Quantum bond vibrations in a C₂₁H₁₃ skeleton with five six-membered rings

In a Su–Schrieffer–Heeger model without Coulomb terms, 21 π electrons in all, each of spin ½, move on 21 carbon atoms, bonded along 1–2–3–4–5–6–1, 2–13–12–11–10–3, 4–7–8–9–10, 7–17–16–15–14–8, 14–21–20–19–18–15. The one-electron matrix h has −t on each of the 25 bonds, and each t is the coordinate of its own untruncated oscillator, with the potential (t − 1)²/κ and the quantum ω. In units of an unstrained bond's hopping, κ = 1 and ω = 0.1. Enclose the ground energy E, counted from the free oscillators' zero-point energy.

Bounds are rounded outwards (lower ones down, upper ones up), and both terms of a bond's energy are rounded so as to lower it. The tables' gaps come from the printed numbers.

At t = 1, det(x + h) = x(x − 1)(x + 1)(x¹⁸ − 24x¹⁶ + 239x¹⁴ − 1292x¹² + 4164x¹⁰ − 8261x⁸ + 10033x⁶ − 7145x⁴ + 2689x² − 407). The occupied Hückel levels are −2.556, −2.260, −1.819, −1.741, −1.443, −1.272, −1.102, −1.000, −0.791, −0.689, 0, the last singly, which before rounding give −29.348. A Lewis structure that doubles 2–13, 3–10, 4–7, 5–6, 8–9, 11–12, 14–21, 15–18, 16–17, 19–20, at t = 2, gives E ≤ −10·3 = −30.

At any geometry the electrons' energy is at least −tr|X|, with X = h − μ, and tr|X| ≤ tr(A + XA⁻¹X)/2 for every matrix A > 0. That is quadratic in the t's, so H lies above a set of softened harmonic oscillators. For μ = 0 and a diagonal A, each atom adds −A/2. A bond gains −ct², with c the mean of 1/A on its two atoms, and its ground energy is −c/(1 − κc) + (ω/2)(√(1 − κc) − 1).
A = 2.6, as in McClelland's bound, gives E ≥ −21·1.3 − 25(0.625 + 0.0108) = −43.195. Better, take A = 2.4 on the 13 atoms with two bonds and 2.8 on the eight atoms with three bonds:
eight bonds of type 2–2: c = 5/12, 1 − κc = 7/12, energy −0.7143 − 0.0119
ten bonds of type 2–3: c = 65/168, 1 − κc = 103/168, energy −0.6311 − 0.0109
seven bonds of type 3–3: c = 5/14, 1 − κc = 9/14, energy −0.5556 − 0.01
So E ≥ −(13·2.4 + 8·2.8)/2 − 8·0.7262 − 10·0.642 − 7·0.5656 = −42.9888.

From above, relaxing the bonds to t = 1 + κp, with p the bond order, moves the levels to −3.97, −3.57, −2.91, −2.81, −2.36, −2.00, −1.74, −1.61, −1.31, −1.18, 0, at an elastic cost of 8.789. From the unrounded levels, that determinant gives E ≤ −38.117, and mixing in states with one phonon and one electron–hole pair gives E ≤ −38.223 (40 ms). The tables give upper minus lower bound relative to the upper bound's gain over Hückel, here 8.875. The choice A = |X|, with μ at the Fermi level, makes the inequality exact at one geometry, but here μ lies on the half-filled level, so |X| is singular. The first two rows are worked above, and the last bound is a separate certificate with a full matrix A.
A | E ≥ | gap
a number | −43.195 | 56%
by number of bonds | −42.9888 | 54%
optimized (20 ms) | −38.770 | 6.2%

The optimized A leaves frequencies of 0.28 to 0.80 times ω. Against the determinant it loses 0.653, 29% of that in the potential's minimum and 71% in zero-point energy, while the phonon admixture gains 0.106. Uncertified:
bonds | relaxed t | mean t in the lower bound
1–2, 3–4 | 1.54 | 1.54
1–6 | 1.70 | 1.69
2–3, 2–13 | 1.54 | 1.53
3–10 | 1.50 | 1.49
4–5 | 1.60 | 1.60
4–7 | 1.45 | 1.44
5–6 | 1.64 | 1.64
7–8 | 1.55 | 1.54
7–17 | 1.53 | 1.52
8–9 | 1.63 | 1.62
8–14 | 1.41 | 1.42
9–10 | 1.56 | 1.55
10–11, 15–18 | 1.56 | 1.56
11–12 | 1.66 | 1.65
12–13 | 1.68 | 1.68
14–15 | 1.58 | 1.56
14–21 | 1.59 | 1.58
15–16 | 1.48 | 1.48
16–17 | 1.77 | 1.76
18–19 | 1.73 | 1.72
19–20 | 1.60 | 1.59
20–21 | 1.72 | 1.71

one change | range of relaxed t | E ≥, optimized A | E ≤ | gap
ω = 0.03 | as above | −38.429 | −38.150 | 3.2%
ω = 0.3 | as above | −39.626 | −38.401 | 14%
ω = 0.5 | as above | −40.409 | −38.552 | 20%
ω = 1 | as above | −42.213 | −38.851 | 35%
κ = 0.1 | 1.05 to 1.07 | −30.345 | −30.239 | 12%
κ = 0.2 | 1.09 to 1.15 | −31.298 | −31.128 | 9.6%
κ = 0.3 | 1.13 to 1.22 | −32.242 | −32.017 | 8.4%
κ = 1.2 | 1.49 to 1.94 | −40.627 | −39.993 | 6.0%
κ = 1.5 | 1.59 to 2.19 | −43.418 | −42.650 | 5.8%